Building a superpotential for a power plus a logarithm, one function at a time

In the continuum in three dimensions, H = −∇² + V(r) (ħ = 1, mass ½), with V(r) = √r + ln r. Bound the lowest level E with ℓ = 0 and with ℓ = 1 by factorizing H. Errors are relative to the kinetic energy.

Bounds are rounded outwards (lower ones down, upper ones up). Errors come from the printed numbers, unless stated otherwise.

For ℓ = 0 and any φ(r), let A = d/dr − 1/r + φ. On reduced radial functions H = A†A + L, where L = V + φ′ + 2φ/r − φ², so E ≥ inf L (Barta), as A†A ≥ 0. If the solution of Au = 0 has a finite norm and energy, it gives the upper bound ⟨L⟩. Maximizing inf L is a convex problem. Of 28 candidate terms, each step adds the one that does best and can be rounded and proved in interval arithmetic, with near ties going to the shorter formula. A few of the others, picked by rank, are compared with it, using unrounded and uncertified optima. The tables give each step's bounds, L at a few radii, and the time to round and prove the lower bound. Errors are measured from the middle of the node count's interval.

1. Alone, r^(1/4) leaves an error of 21%. Using a constant instead would make it 2.1 times as large, and using 1/(5 + r) instead would make it 2.9 times as large. With φ = 0.8r^(1/4), L = 1.8/r^(3/4) + 0.36√r + ln r ≥ 2.146, tightest at r ≈ 1.2. Here u = r exp(−0.64r^(5/4)).
2. Adding r e^(−0.2r) removes 89% of the error. That gain would be 97% as large with r/√(4 + r²), 6.9% with 1/(2 + r) and under 1% with 1/r. With φ = 0.4r^(1/4) + 0.413r e^(−0.2r), L = 0.9/r^(3/4) + 0.84√r + ln r + 1.239e^(−0.2r) − 0.0826r e^(−0.2r) − 0.3304r^(5/4) e^(−0.2r) − 0.170569r²e^(−0.4r) ≥ 2.299, tightest at r ≈ 0.82 and 2.3. Here u = r exp(−0.32r^(5/4) + 10.325e^(−0.2r) + 2.065r e^(−0.2r)).
3. Adding r/√(0.25 + r²) removes 61% of the error. That gain would be 92% as large with r/(1 + r²), 9.0% with 1/(0.5 + r) and under 1% with 1/r. With φ = 0.14r^(1/4) + 0.48r e^(−0.2r) + 0.213r/√(0.25 + r²), φ′ = 0.035/r^(3/4) + 0.096(5 − r)e^(−0.2r) + 0.426/(1 + 4r²)^(3/2) and L ≥ 2.3102, tightest at r ≈ 0.85 and 2.0.

A validated node count gives 2.317260 < E < 2.317261, with a kinetic energy near 0.802.
step | lower | error | upper | error | L(0.2) | L(0.8) | L(1.4) | L(2.3) | L(4) | time
1 | 2.146 | 21% | 2.331 | 1.7% | 4.570 | 2.227 | 2.161 | 2.343 | 2.743 | 6 ms
2 | 2.299 | 2.3% | 2.31770 | 0.055% | 2.901 | 2.299 | 2.307 | 2.301 | 2.402 | 20 ms
3 | 2.3102 | 0.88% | 2.31765 | 0.049% | 2.3180 | 2.3104 | 2.3130 | 2.3119 | 2.4605 | 50 ms

Refitting without one term multiplies the final unrounded error by ∞ (r^(1/4)), 22 (r e^(−0.2r)) and 2.6 (r/√(0.25 + r²)). At step 3 the dual optimum (uncertified), the lowest-energy distribution that these terms can't rule out, puts probabilities 0.013, 0.407 and 0.580 at r ≈ 0.184, 0.798 and 2.09. Its ⟨r⟩ ≈ 1.54 and ⟨V⟩ ≈ 1.52 compare with the true 1.55 and 1.52.

For ℓ = 1, L = V + φ′ + 4φ/r − φ².

1. Alone, r^(1/4) leaves an error of 11%. Using a constant instead would make it 2.0 times as large, and using 1/(10 + r) instead would make it 2.8 times as large. With φ = 0.76r^(1/4), L = 3.23/r^(3/4) + 0.4224√r + ln r ≥ 3.202, tightest at r ≈ 2.3. Here u = r² exp(−0.608r^(5/4)).
2. Adding r e^(−0.1r) removes 92% of the error. That gain would be 99.7% as large with r/√(25 + r²). With φ = 0.4r^(1/4) + 0.2307r e^(−0.1r), L = 1.7/r^(3/4) + 0.84√r + ln r + 1.1535e^(−0.1r) − 0.02307r e^(−0.1r) − 0.18456r^(5/4) e^(−0.1r) − 0.05322249r²e^(−0.2r) ≥ 3.2957, tightest at r ≈ 1.8 and 4.3. Here u = r² exp(−0.32r^(5/4) + 23.07e^(−0.1r) + 2.307r e^(−0.1r)).
3. Adding r/(0.25 + r²) removes 84% of the error. That gain would be 85% as large with r e^(−2r). With φ = 0.517r^(1/4) + 0.1774r e^(−0.1r) − 0.129r/(0.25 + r²), φ′ = 0.12925/r^(3/4) + 0.01774(10 − r)e^(−0.1r) + 0.516(1 + 2r)(2r − 1)/(1 + 4r²)² and L ≥ 3.3028, tightest at r ≈ 1.5 and 3.1.

A validated node count gives 3.3041766 < E < 3.3041767, with a kinetic energy near 0.890.
step | lower | error | upper | error | L(0.7) | L(1.6) | L(2.4) | L(3.5) | L(5) | time
1 | 3.202 | 11% | 3.3131 | 1.0% | 4.217 | 3.275 | 3.205 | 3.305 | 3.520 | 6 ms
2 | 3.2957 | 0.95% | 3.30438 | 0.023% | 3.4951 | 3.2971 | 3.2989 | 3.2982 | 3.2994 | 30 ms
3 | 3.3028 | 0.15% | 3.304195 | 0.0021% | 3.3081 | 3.3029 | 3.3031 | 3.3033 | 3.3188 | 50 ms

At step 3 the dual optimum (uncertified), the lowest-energy distribution that these terms can't rule out, puts probabilities 0.05, 0.29 and 0.66 at r ≈ 0.990, 1.46 and 3.09. Its ⟨r⟩ ≈ 2.51 and ⟨V⟩ ≈ 2.41 compare with the true 2.52 and 2.41.

These factorizations alone put the excitation energy between 0.9851 and 0.9940.